Effective mass along ∇x from the ground state's density, in a base-centred monoclinic lattice with space group C2/c

In the infinite continuum, H = −∇² + (∇²√ρ)/√ρ has ground state √ρ, where

ρ = 1 + 0.6 C₁ − 0.4 C₂
C₁ = cos x cos y
C₂ = sin(x − z) sin y

The coordinates are the phases of the reciprocal basis vectors, in which ∇² = ∂x² + 0.5∂x∂z + 1.25∂y² + 1.5∂z². For small k along ∇x the lowest band is φ|k|². Bound φ = m/m*, which is also a mean-field condensate's superfluid fraction at this density.

Bounds are rounded outwards (lower ones down, upper ones up). Percentages come from the printed numbers.

For periodic u, the state √ρ exp(iκ(x + u)) has energy κ²J, where J = ⟨ρ|∇(x + u)|²⟩ is a mean over the cell. The best u is exact to order κ², so φ = min J. Subdividing the cell proves 0.27 ≤ ρ ≤ 1.73, so φ ≥ 0.27. By Cauchy–Schwarz, any conserved current also gives a lower bound. A uniform one gives φ ≥ 1/⟨1/ρ⟩ ≥ 0.84. At fixed x, ρ averages to 1, so no u(x) improves on φ ≤ 1.

Any u has a residual r = ∇·ρ∇(x + u), and correcting it would lower J by exactly ⟨r (−∇·ρ∇)⁻¹ r⟩. Replacing ρ there by its extremes puts the minimum between J − R/0.27 and J − R/1.73, where R = ⟨r (−∇²)⁻¹ r⟩. These eight waves are needed, with −∇²f = tf:

wave | t | mean square
f₁ = sin x cos y | 2.25 | 1/4
f₂ = cos(x − z) sin y | 3.25 | 1/4
f₃ = sin 2x | 4 | 1/2
f₄ = sin 2y cos z | 6.5 | 1/4
f₅ = sin(2x − 2z) | 8 | 1/2
f₆ = sin 2x cos 2y | 9 | 1/4
f₇ = cos(2x − z) sin 2y | 9.5 | 1/4
f₈ = sin(2x − 2z) cos 2y | 13 | 1/4

∇x·∇C₁ = −f₁ and ∇x·∇C₂ = 0.75 f₂. So u = 0 has r = −0.6 f₁ − 0.3 f₂ and R = 0.6²×(1/4)/2.25 + 0.3²×(1/4)/3.25 ≈ 0.04692, giving 0.826 ≤ φ ≤ 0.973, which gains nothing from below. Next vary u in f₁ and f₂.

−∇·(C₁∇f₁) = (1/2) f₃ + (9/8) f₆
−∇·(C₂∇f₁) = (11/16) f₄ − (17/16) f₇
−∇·(C₁∇f₂) = (15/16) f₄ + (21/16) f₇
−∇·(C₂∇f₂) = f₅ − (13/8) f₈

With coefficients c₁ and c₂, J = 1 + 0.3 c₁ + 0.15 c₂ + 0.5625 c₁² + 0.8125 c₂². Near its minimum, u = −0.27 f₁ − 0.09 f₂ has J ≈ 0.95309 and
r = 0.0075 f₁ − 0.0075 f₂ + 0.081 f₃ − 0.023625 f₄ − 0.036 f₅ + 0.18225 f₆ + 0.185625 f₇ + 0.0585 f₈.
Then R ≈ 0.00283 (its largest parts being 33% from f₆, 32% from f₇ and 29% from f₃), so 0.9426 ≤ φ ≤ 0.9515. The best u has the symmetry of ∇x·∇ρ, and all such waves up to a cutoff give:

symmetrized waves in u | J ≤ | φ ≥ | φ ≤ | width/(1 − φ) | time
2 with t ≤ 3.25 | 0.9531 | 0.9427 | 0.9515 | 18% | 0.8 ms
5 with t ≤ 6 | 0.9523 | 0.9445 | 0.9511 | 13% | 0.8 ms
11 with t ≤ 9.5 | 0.9502 | 0.9488 | 0.9500 | 2.4% | 0.8 ms
25 with t ≤ 17 | 0.94993 | 0.94945 | 0.94986 | 0.82% | 0.8 ms
56 with t ≤ 27.25 | 0.949782 | 0.949735 | 0.949775 | 0.080% | 6 ms
124 with t ≤ 47.25 | 0.9497669 | 0.9497636 | 0.9497664 | 0.0056% | 2 ms
273 with t ≤ 79.25 | 0.94976574 | 0.94976552 | 0.94976571 | 0.00038% | 18 ms

So 1.05289124 ≤ m*/m ≤ 1.05289146. Second order in ρ − 1 gives 1 − 0.04692, which is provably too high, by about 6.6% of 1 − φ. Along ∇y, φ lies in [0.9292, 0.9293], so that direction is heavier. Along ∇z, φ lies in [0.9845, 0.9846], so that direction is lighter.

Changing the modulation gives:

ρ | second order | certified φ
1 + 0.3 C₁ − 0.2 C₂ | 0.9883 | [0.9880, 0.9881]
1 − 0.4 C₂ | 0.9931 | [0.9929, 0.9930]
1 + 0.6 C₁ | 0.9600 | [0.9580, 0.9581]